Stability against breakup of t d K⁻ K⁻ π⁻

Five point charges move in continuous three-dimensional space, with H = Σ pᵢ²/2mᵢ + Σᵢ<ⱼ qᵢqⱼ/rᵢⱼ and ħ = 1. Particles 1 to 5 are t, d, K⁻, K⁻, π⁻, with charges +1, +1, −1, −1, −1 and masses 26.58, 17.75, 4.672, 4.672, 1.321 in muon masses, so that energies are in muonic hartree. Only Coulomb forces act, and nothing decays. E is the bottom of the spectrum, at zero total momentum, with identical particles symmetric in space. Labels such as 13 name groups of particles. Is there a bound state, and by how much?

All bounds are rounded outwards (lower ones down, upper ones up). Percentages come from the printed numbers and, except the first trial function's, are rounded down.

By the HVZ theorem the continuum starts at the lowest breakup into two fragments. A trial energy proves binding only against lower bounds on those. A fragment with no attraction counts as 0, and a pair with attraction −g/r and ν = 1/mᵢ + 1/mⱼ has −g²/(2ν). Triples are bounded below by a verified local energy (Barta) or by their pairs, and quadruples by a splitting into triples or by H₂'s clamped-nuclei curve. Upper bounds come from Gaussians or from their own breakups. Rounded outwards:
13 (t K⁻), 14: g = 1, ν = 1/26.58 + 1/4.672, energy [−1.98679, −1.98678]
15 (t π⁻): g = 1, ν = 1/26.58 + 1/1.321, energy [−0.62923, −0.62922]
23 (d K⁻), 24: g = 1, ν = 1/17.75 + 1/4.672, energy [−1.84926, −1.84925]
25 (d π⁻): g = 1, ν = 1/17.75 + 1/1.321, energy [−0.61475, −0.61474]
123 (t d K⁻), 124: [−2.08680, −2.07829], at least 4.6% below its pair 13
125 (t d π⁻): [−0.69787, −0.69627], at least 10% below its pair 15
134 (t K⁻ K⁻): [−2.09456, −2.08242], at least 4.8% below its pair 13
135 (t K⁻ π⁻), 145: [−1.98970, −1.98678], not shown to be below its pair 13
234 (d K⁻ K⁻): [−1.94604, −1.93521], at least 4.6% below its pair 23
235 (d K⁻ π⁻), 245: [−1.85200, −1.84925], not shown to be below its pair 23
1234 (t d K⁻ K⁻): [−4.37623, −4.04693]
1235 (t d K⁻ π⁻), 1245: [−3.11914, −2.71447]
1345 (t K⁻ K⁻ π⁻): [−2.32620, −2.08242]
2345 (d K⁻ K⁻ π⁻): [−2.17436, −1.93521]

The breakups, up to symmetry, are:
fragments | their charges | energy
1234 + 5 | 0, −1 | [−4.37623, −4.04693]
235 + 14 | −1, 0 | [−3.83879, −3.83603]
135 + 24 | −1, 0 | [−3.83896, −3.83603]
1235 + 4 | 0, −1 | [−3.11914, −2.71447]
134 + 25 | −1, 0 | [−2.70931, −2.69716]
234 + 15 | −1, 0 | [−2.57527, −2.56443]
1345 + 2 | −2, +1 | [−2.32620, −2.08242]
123 + 45 | +1, −2 | [−2.08680, −2.07829]
2345 + 1 | −2, +1 | [−2.17436, −1.93521]
125 + 34 | +1, −2 | [−0.69787, −0.69627]
345 + 12 | −3, +2 | 0
The lowest is 1234 + 5.

A first trial function is exp(−Σ aᵢⱼrᵢⱼ²), with a₁₃ = a₁₄ = 1.9, a₁₅ = 0.0030, a₂₃ = a₂₄ = 1.6, a₂₅ = 0.0029 and the rest zero. Its kinetic energy is (3/2)Σaν ≈ (3/2)(2 × 1.9 × 0.2517 + 0.0030 × 0.7946 + 2 × 1.6 × 0.2704 + 0.0029 × 0.8133) ≈ 2.74. Each ⟨1/r⟩ is √(8/(πΩ)), where Ω is the pair's resistance in a network of conductances aᵢⱼ: Ω₁₂ = 0.5752, Ω₁₃ = Ω₁₄ = 0.4059, Ω₁₅ = 169.6, Ω₂₃ = Ω₂₄ = 0.4552, Ω₂₅ = 169.6, Ω₃₄ = 0.5714, Ω₃₅ = Ω₄₅ = 169.8. The potential energy is 2.104 − 2 × 2.505 − 0.1225 − 2 × 2.365 − 0.1225 + 2.111 + 2 × 0.1225 ≈ −5.53. The total, about −2.79, is 36% short of −4.37623.

Sums of such Gaussians, symmetrized and with every aᵢⱼ locally optimized as a random search adds terms, under a growing cap on their widths, give in ball arithmetic the upper bounds U. Margins are relative, and rounded down.
Gaussians | U | margin below −4.37623 | below −4.04693 (no proof) | seconds
1 | −3.270 | −25.3% | −19.2% | 0.08
4 | −3.821 | −12.7% | −5.59% | 0.4
12 | −4.008 | −8.42% | −0.962% | 1.2
35 | −4.04243 | −7.63% | −0.112% | 2.5
100 | −4.04683 | −7.53% | −0.00248% | 6.3
300 | −4.04718 | −7.52% | 0.00617% | 32

The best U is 2.5×10⁻⁴ below the fragments' own upper bound, but two upper bounds prove nothing. Binding stays unproved until 1234 + 5 can be shown to lie above −4.04718. A separate splitting of H into triples gives E ≥ −5.620, so the binding energy is at most 1.58.

In the last trial state (⟨1/r⟩ is rounded so as to raise the energy, and ⟨r⟩ is uncertified):
pairs | qᵢqⱼ | ⟨1/r⟩ | ⟨r⟩ | ⟨r⟩ of the pair alone
12 | +1 | 1.9753 | 0.620 | –
13, 14 | −1 | 3.0583 | 0.512 | 0.377
15 | −1 | 0.0095081 | 134 | 1.19
23, 24 | −1 | 2.8878 | 0.533 | 0.406
25 | −1 | 0.0095081 | 134 | 1.22
34 | +1 | 1.8228 | 0.715 | –
35, 45 | +1 | 0.0095081 | 134 | –